Ground-state bootstrap of a Kerr oscillator

A bosonic mode a has, with no cut-off on the number of quanta,
  H = a†²a² − 0.25(a†²a + a†a²).
Bound its lowest eigenvalue E₀ on both sides.

Bounds, including derived ones, are rounded outwards (lower ones down, upper ones up). Widths and growth factors come from the printed numbers, and keep two significant digits.

Means are taken in a ground state, averaged over complex conjugation, so they are real. The equation of motion is
  [a, H] = 2a†a² − 0.5a†a − 0.25a²
For y(m, n) = ⟨a†ᵐaⁿ⟩, stationarity is the recursion
  2(m − n) y(m + 1, n + 1) − 0.25(m − 2n) y(m + 1, n) − 0.25(2m − n) y(m, n + 1) + (m − n)(m + n − 1) y(m, n) + 0.25n(n − 1) y(m, n − 1) − 0.25m(m − 1) y(m − 1, n) = 0
Some of its first cases, as ⟨[O, H]⟩ = 0, are
  O = a: 2⟨a†a²⟩ − 0.25⟨a²⟩ − 0.5⟨a†a⟩ = 0
  O = a²: 4⟨a†a³⟩ − 0.5⟨a³⟩ − ⟨a†a²⟩ + 2⟨a²⟩ − 0.5⟨a⟩ = 0
  O = a†a²: 2⟨a†²a³⟩ − 0.75⟨a†²a²⟩ + 2⟨a†a²⟩ − 0.5⟨a†a⟩ = 0
  O = a³: 6⟨a†a⁴⟩ − 0.75⟨a⁴⟩ − 1.5⟨a†a³⟩ + 6⟨a³⟩ − 1.5⟨a²⟩ = 0
No operator lowers the ground energy, so ⟨O†[H, O]⟩ ≥ 0:
  O = a: −2⟨a†²a²⟩ + 0.75⟨a†a²⟩ ≥ 0
  O = a†: 2⟨a†²a²⟩ − 0.75⟨a†a²⟩ + 4⟨a†a⟩ − ⟨a⟩ ≥ 0
  O = a†a: 0.25⟨a†a²⟩ ≥ 0
  O = a²: −4⟨a†³a³⟩ + 1.5⟨a†²a³⟩ − 2⟨a†²a²⟩ + 0.5⟨a†a²⟩ ≥ 0
  O = a†²: 4⟨a†³a³⟩ − 1.5⟨a†²a³⟩ + 26⟨a†²a²⟩ − 7.5⟨a†a²⟩ + 32⟨a†a⟩ − 6⟨a⟩ + 4 ≥ 0

For a short certificate, H equals −0.066 + v†Gv, where the positive pivots of G's Gaussian elimination show that it is a sum of squares:
  v = (a², a†a, a, a†, 1), G = [0.93611, 0, −0.2415, 0, −0.00001; 0, 0.06389, −0.000114, −0.008386, −0.06376; −0.2415, −0.000114, 0.062465, 0.00001, 0.00003; 0, −0.008386, 0.00001, 0.001165, 0.008356; −0.00001, −0.06376, 0.00003, 0.008356, 0.064835], pivots ≈ 0.94, 0.064, 1.6×10⁻⁴, 6.4×10⁻⁵, 0.0012
So E₀ ≥ −0.066. The best sum of squares already meets the upper bound, to 10⁻⁷ of the scale below.

By themselves, squares O†O with O above degree 2 add nothing, since their leading terms can't cancel. They count in the rows that impose both ⟨O†O⟩ ≥ 0 and ⟨O†[H, O]⟩ ≥ 0. The table has the least and greatest ⟨H⟩ that the constraints allow, for all O up to a degree, from exactly checked semidefinite duals. The width between them is relative to 0.0579, the best upper bound's gain over the best coherent state, whose energy is about −0.0066.

constraints | free moments | lower | upper | width | seconds
squares only | 8 | −0.0645375423 | none | — | 0.01
both, degree 2 | 7 | −0.0645375423 | −0.0026 | 1.1 | 0.03
both, degree 3 | 10 | −0.0645375417 | −0.0645363 | 2.1×10⁻⁵ | 0.05
both, degree 4 | 13 | −0.0645375417 | −0.0645375416 | 1.7×10⁻⁹ | 0.09

A trial state with 70 oscillator states gives E₀ ≤ −0.0645375416. With constraints left out at degree 3, and a looser tolerance that alone can cost up to 6×10⁻¹⁰, each bound's distance from the opposite end of the best interval, [−0.0645375417, −0.0645375416], grows by the factor in brackets:

restriction | lower | upper
O above degree 2 only annihilates | −0.0645375424 (×8.0) | −0.064522 (×13)
O above degree 2 has at most one creation operator | −0.0645375424 (×8.0) | −0.064522 (×13)
⟨O†[H, O]⟩ ≥ 0 only to degree 2, stationarity kept | −0.0645375419 (×3.0) | −0.064522 (×13)
⟨O†O⟩ only to degree 2 | −0.0645375423 (×7.0) | −0.0575 (×5700)

With ⟨H⟩ at most the trial state's energy, the constraints bound other means, beside uncertified values.

mean of | certified at degree 3 | an optimum with squares only
a†a | [1.03365, 1.03366] | 1.03
a†²a² | [0.06878, 0.06879] | 0.069
a† + a | [0.51611, 0.51612] | 0.52
a†² + a² | [0.13177, 0.13178] | 0.13

The best coherent state, rounded to a = 0.4, gives E₀ ≤ −0.0064. On the Fock states |1⟩, |2⟩, |3⟩,
  H = [0, −0.25√2, 0; −0.25√2, 2, −0.5√3; 0, −0.5√3, 6],
and the vector (1, 0.18, 0.03) gives E₀ ≤ −0.06429. The ratio ⟨a†²a²⟩/⟨a†a⟩² is in [0.0643, 0.0644], so the number distribution is narrower than Poisson's.